Free energy of the four-state Potts antiferromagnet on the simple cubic lattice

The infinite simple cubic lattice has a site at each integer (x,y,z). Bonds join sites that differ by (1,0,0), (0,1,0) or (0,0,1). Each site has one of the colours a, b, c, d, and δᵢⱼ is 1 for equal colours and 0 otherwise. The Boltzmann weight has a factor (1/3)^δᵢⱼ for each bond. Z sums these weights on a box of N sites with free boundaries. Bound p = lim (ln Z)/N, which is −βf per site.

Bounds are rounded outwards (lower ones down, upper ones up). Gaps and percentages come from the printed numbers, unless stated otherwise.

Label sublattices by x + y + z mod 2, and give the states a, b, c, d independent probabilities (19/40, 1/40, 1/40, 19/40) on sublattice 0; (1/40, 19/40, 19/40, 1/40) on sublattice 1. By Gibbs–Bogoliubov, p is at least any state's entropy plus its mean log weight, here 0.8917 + 0.1425 ln(1/3), so p ≥ 0.7351.

Order the sites by z, then y, then x, and write the weight as a product of one factor W per site, which depends on that site and on a few earlier ones, its shield. Summing over the last site turns its W into a number R(shield), and so on backwards, so each site multiplies Z by between min R and max R. Moving a positive factor from some sites in one W to their translates in another leaves p unchanged, and can make R more even. Site 0 is the origin, and its shield is the first k of 1, 2, … = (−1,0,0), (0,−1,0), (0,0,−1), (1,−1,0), (0,1,−1), (1,0,−1), (1,1,−1), (2,−1,0), (0,2,−1). Shield states are listed up to permuting the colours.

With nothing moved, only the sites that interact with site 0 matter.
W = (1/3)^(δ₀₁ + δ₀₂ + δ₀₃), so R(aaa) = 1/27 + 3 = 82/27, R(aab) = R(aba) = R(abb) = 1/9 + 1/3 + 2 = 22/9, R(abc) = 3×1/3 + 1 = 2.
Hence 2 ≤ e^p ≤ 82/27, and 0.693 ≤ p ≤ 1.111.

At k = 4, move factors from 1,2 to 0,4.
W = (1/3)^(δ₀₁ + δ₀₂ + δ₀₃) · (6/5)^(δ₀₄ − δ₁₂), so R(aaaa) = 137/54, R(aaab) = 5/162 + 1 + 2×5/6 = 437/162, R(aaba) = 1/9 + 5/18 + 2×5/6 = 37/18, R(aabb) = 113/54, R(aabc) = 119/54, R(abaa) = R(abbb) = 37/15, R(abab) = R(abba) = 113/45, R(abac) = R(abbc) = 119/45, R(abca) = R(abcb) = R(abcc) = 31/15, R(abcd) = 11/5.
Hence 37/18 ≤ e^p ≤ 437/162, and 0.720 ≤ p ≤ 0.993.

Next, arbitrary moved factors are optimized for each side separately, the lower one by a local search. The upper bound is then the Markov entropy decomposition, which replaces the entropy per site by that of a site given its shield. Gaps are relative to Δ = p − 0.5623, the gain over uniformly random states, which is 0.286 at the midpoint of the best bounds.
k | shield states | p ≥ | p ≤ | gap/Δ | time
3 | 5 | 0.693 | 1.111 | 146% | 0.05 s
4 | 15 | 0.725 | 0.980 | 89% | 0.06 s
5 | 51 | 0.751 | 0.976 | 79% | 0.08 s
6 | 187 | 0.774 | 0.908 | 47% | 0.1 s
7 | 715 | 0.774 | 0.905 | 46% | 0.5 s
8 | 2,795 | 0.774 | 0.903 | 45% | 2 s
9 | 11,051 | 0.795 | 0.901 | 37% | 11 s

Adding (1,0,−1) at k = 6 divides the gap by 1.7, while adding (2,−1,0) at k = 8 removes 1.5% of it. The table's lower bounds first beat the product state's at k = 5. The Bethe approximation, 0.8393, is not excluded by the bounds. At k = 6, the upper bound is 1.111 with nothing moved, no better with one-site factors, 0.918 with pairs and 0.908 with triples, as with all factors. Leaving one site that doesn't interact with site 0 out of the k = 6 shield raises the unrounded upper bound by these shares of Δ: (1,−1,0) 25%, (0,1,−1) 24%, (1,0,−1) 24%.

The local distribution that attains the k = 9 upper bound has, uncertified, ⟨δᵢⱼ⟩ = 0.058, against 0.048 in the product state.